Envelope bounds from Coulomb and oscillator tangents

(a) A particle in four dimensions has H = −∇² + V with V = 2r − 2/√r (ħ²/2m = 1). E(n, ℓ) is the level with n radial nodes and angular momentum ℓ. Enclose E(0, 1), E(0, 8) and E(2, 1).
(b) As in (a), with V = 2r − 4/√r.
(c) As in (a), with V = 2r − 8/√r.

Bounds are rounded outwards (lower ones down, upper ones up). Percentage gaps come from the rounded numbers as printed.

(a) Here V′ = 2 + 1/r^(3/2), and
  (r²V′)′ = 4r + 1/(2√r) ≥ 0
  (V′/r)′ = −2/r² − 5/(2r^(7/2)) ≤ 0
So V is convex in −1/r and concave in r². It lies above each tangent A − Z/r, with levels A − Z²/(2n + 2ℓ + 3)², and below each tangent B + ω²r², with levels B + ω(4n + 2ℓ + 4).

E(0, 1). The best Coulomb contact solves r³V′ = 25/2, near r = 1.72. At r = 16/9, Z = r²V′ = 620/81 and A = V + rV′ = 229/36, so E ≥ 229/36 − (124/81)² > 4.01. For the oscillator r³V′ = 18 near 1.97. At r = 49/25, ω² = V′/(2r) = 20275/33614 and B = V − rV′/2 = 61/350, so E ≤ 61/350 + 6√(20275/33614) < 4.84.

E(0, 8). The best Coulomb contact solves r³V′ = 361/2, near r = 4.41. At r = 289/64, Z = r²V′ = 87873/2048 and A = V + rV′ = 4785/272, so E ≥ 4785/272 − (87873/38912)² > 12.49. For the oscillator r³V′ = 200 near 4.56. At r = 169/36, ω² = V′/(2r) = 82980/371293 and B = V − rV′/2 = 1657/468, so E ≤ 1657/468 + 20√(82980/371293) < 13.00.

E(2, 1). The best Coulomb contact solves r³V′ = 81/2, near r = 2.63. At r = 25/9, Z = r²V′ = 1385/81 and A = V + rV′ = 473/45, so E ≥ 473/45 − (1385/729)² > 6.90. For the oscillator r³V′ = 98 near 3.57. At r = 4, ω² = V′/(2r) = 17/64 and B = V − rV′/2 = 11/4, so E ≤ 11/4 + 14√(17/64) = 11/4 + 7√17/4 < 9.97.

The bounds, and their gap as a share of the state's kinetic energy, are
level | lower | upper | numerical (uncertified) | kinetic energy (uncertified) | gap
E(0, 1) | 4.01 | 4.84 | 4.571 | 2.28 | 36%
E(0, 8) | 12.49 | 13.00 | 12.854 | 4.76 | 11%
E(2, 1) | 6.90 | 9.97 | 9.173 | 3.67 | 84%

(b) Here V′ = 2 + 2/r^(3/2), and
  (r²V′)′ = 4r + 1/√r ≥ 0
  (V′/r)′ = −2/r² − 5/r^(7/2) ≤ 0
So V is convex in −1/r and concave in r².

E(0, 1). The best Coulomb contact solves r³V′ = 25/2, near r = 1.61. At r = 25/16, Z = r²V′ = 945/128 and A = V + rV′ = 93/20, so E ≥ 93/20 − (189/128)² > 2.46. For the oscillator r³V′ = 18 near 1.86. At r = 16/9, ω² = V′/(2r) = 819/1024 and B = V − rV′/2 = −71/36, so E ≤ −71/36 + 6√(819/1024) = 9√91/16 − 71/36 < 3.40.

E(0, 8). The best Coulomb contact solves r³V′ = 361/2, near r = 4.33. At r = 441/100, Z = r²V′ = 215481/5000 and A = V + rV′ = 8761/525, so E ≥ 8761/525 − (215481/95000)² > 11.54. For the oscillator r³V′ = 200 near 4.49. At r = 169/36, ω² = V′/(2r) = 86868/371293 and B = V − rV′/2 = 1117/468, so E ≤ 1117/468 + 20√(86868/371293) < 12.07.

E(2, 1). The best Coulomb contact solves r³V′ = 81/2, near r = 2.53. At r = 64/25, Z = r²V′ = 10192/625 and A = V + rV′ = 899/100, so E ≥ 899/100 − (10192/5625)² > 5.70. For the oscillator r³V′ = 98 near 3.49. At r = 81/25, ω² = V′/(2r) = 21350/59049 and B = V − rV′/2 = 104/225, so E ≤ 104/225 + 14√(21350/59049) < 8.89.

The bounds, and their gap as a share of the state's kinetic energy, are
level | lower | upper | numerical (uncertified) | kinetic energy (uncertified) | gap
E(0, 1) | 2.46 | 3.40 | 3.035 | 2.57 | 37%
E(0, 8) | 11.54 | 12.07 | 11.899 | 4.93 | 11%
E(2, 1) | 5.70 | 8.89 | 7.944 | 3.89 | 82%

(c) Here V′ = 2 + 4/r^(3/2), and
  (r²V′)′ = 4r + 2/√r ≥ 0
  (V′/r)′ = −2/r² − 10/r^(7/2) ≤ 0
So V is convex in −1/r and concave in r².

E(0, 1). The best Coulomb contact solves r³V′ = 25/2, near r = 1.42. At r = 36/25, Z = r²V′ = 5592/625 and A = V + rV′ = 182/75, so E ≥ 182/75 − (5592/3125)² > −0.78. For the oscillator r³V′ = 18 near 1.67. At r = 16/9, ω² = V′/(2r) = 531/512 and B = V − rV′/2 = −103/18, so E ≤ −103/18 + 6√(531/512) < 0.39.

E(0, 8). The best Coulomb contact solves r³V′ = 361/2, near r = 4.18. At r = 1089/256, Z = r²V′ = 1456257/32768 and A = V + rV′ = 31841/2112, so E ≥ 31841/2112 − (1456257/622592)² > 9.60. For the oscillator r³V′ = 200 near 4.34. At r = 289/64, ω² = V′/(2r) = 379968/1419857 and B = V − rV′/2 = −207/1088, so E ≤ −207/1088 + 20√(379968/1419857) < 10.16.

E(2, 1). The best Coulomb contact solves r³V′ = 81/2, near r = 2.35. At r = 9/4, Z = r²V′ = 129/8 and A = V + rV′ = 19/3, so E ≥ 19/3 − (43/24)² = 1799/576 > 3.12. For the oscillator r³V′ = 98 near 3.33. At r = 49/16, ω² = V′/(2r) = 7536/16807 and B = V − rV′/2 = −297/112, so E ≤ −297/112 + 14√(7536/16807) < 6.73.

The bounds, and their gap as a share of the state's kinetic energy, are
level | lower | upper | numerical (uncertified) | kinetic energy (uncertified) | gap
E(0, 1) | −0.78 | 0.39 | −0.184 | 3.25 | 36%
E(0, 8) | 9.60 | 10.16 | 9.963 | 5.27 | 11%
E(2, 1) | 3.12 | 6.73 | 5.429 | 4.36 | 83%